Temple and Schur bounds for Mn₄ as a cubane

Sites 1, 2, 4 are Mn³⁺ (s = 2); site 3 is Mn⁴⁺ (s = 3/2). H = Σ J Sᵢ·Sⱼ over 6 bonds (model values, cm⁻¹):
J = 40 on 1–3, 3–4
J = 35 on 2–3
J = −4 on 1–2, 1–4, 2–4
Bound E(S), the lowest energy of total spin S, and find the ground state's spin.

Bounds are rounded outwards (lower ones down, upper ones up), and the squared elements w and the terms of Schur's sum are rounded up. Errors and differences come from the printed numbers.

With S(…) summing spins, H is H₀ = −4 S₁·S₄ − 4 S(1,4)·S₂ + 40 S(1,2,4)·S₃ plus V = −5 S₂·S₃. If S(1,4) and S(1,2,4) have spins a and b, H₀ has Kambe's levels ε = −22 b(b+1) + 20 S(S+1) − 39. Also −5 S₂·S₃ ≥ −5×2×(3/2) = −15.

By Weyl, a sector's nth level is at least its nth ε − 15; ρ is this bound for n = 2. Its first Kambe state has ⟨H⟩ = η ≥ E, where each bond of V adds J × projection factors × the dot product of the groups it joins. V's squared elements w to other states follow from 6j symbols, and only nonzero ones are listed. Temple gives E ≥ η − Σw/(ρ − η) if η < ρ. The Schur complement gives E ≥ L if L < ρ and Σ w/(ε − 15 − L) ≤ η − L.

S = 9/2, 10 multiplets: (a, b) = (4, 6) at ε = −468, (3, 5) at −204, (4, 5) at −204, (2, 4) at 16, …
  η = −468 − 5×(1/3)×(−21/2) = −450.5, and ρ = −219.
  To (4, 5) at −204: w = 5²×39/22 < 44.319
  Temple: E ≥ −450.5 − 44.319/231.5 ≥ −450.692.
  Schur: L = −450.692 works, as 44.319/231.692 ≤ 0.19129 ≤ 0.192.

S = 7/2, 14 multiplets: (a, b) = (3, 5) at ε = −384, (4, 5) at −384, (2, 4) at −164, (3, 4) at −164, …
  η = −384 − 5×(2/5)×(−9) = −366. The lowest ε is degenerate, so Weyl's E ≥ −399 stands.

Diagonalization certifies −450.675578 ≤ E(9/2) ≤ −450.675577. Errors from that upper end, relative to η − E ≈ −450.5 + 450.675577 = 0.175577, with Schur and Ritz keeping the lowest Kambe states exactly:
  Weyl: ≥ −483 (18410%)
  Temple: ≥ −450.692 (9.4%)
  1 state: ≥ −450.692 (9.4%), ≤ −450.5 (100%)
  3 states: ≥ −450.675584 (<0.01%), ≤ −450.67539 (0.11%)
Second-order perturbation theory, −450.5 − 44.319/264 ≈ −450.6679, is too high by 4.4% of η − E.

For other spins Weyl gives E(5/2) ≥ −319 from (2, 4), E(11/2) ≥ −263 from (4, 6), E(3/2) ≥ −243 from (1, 3), and no less for the rest. So S = 9/2 is lowest, by between −399 + 450.675577 = 51.675577 and −366 + 450.675578 = 84.675578 cm⁻¹.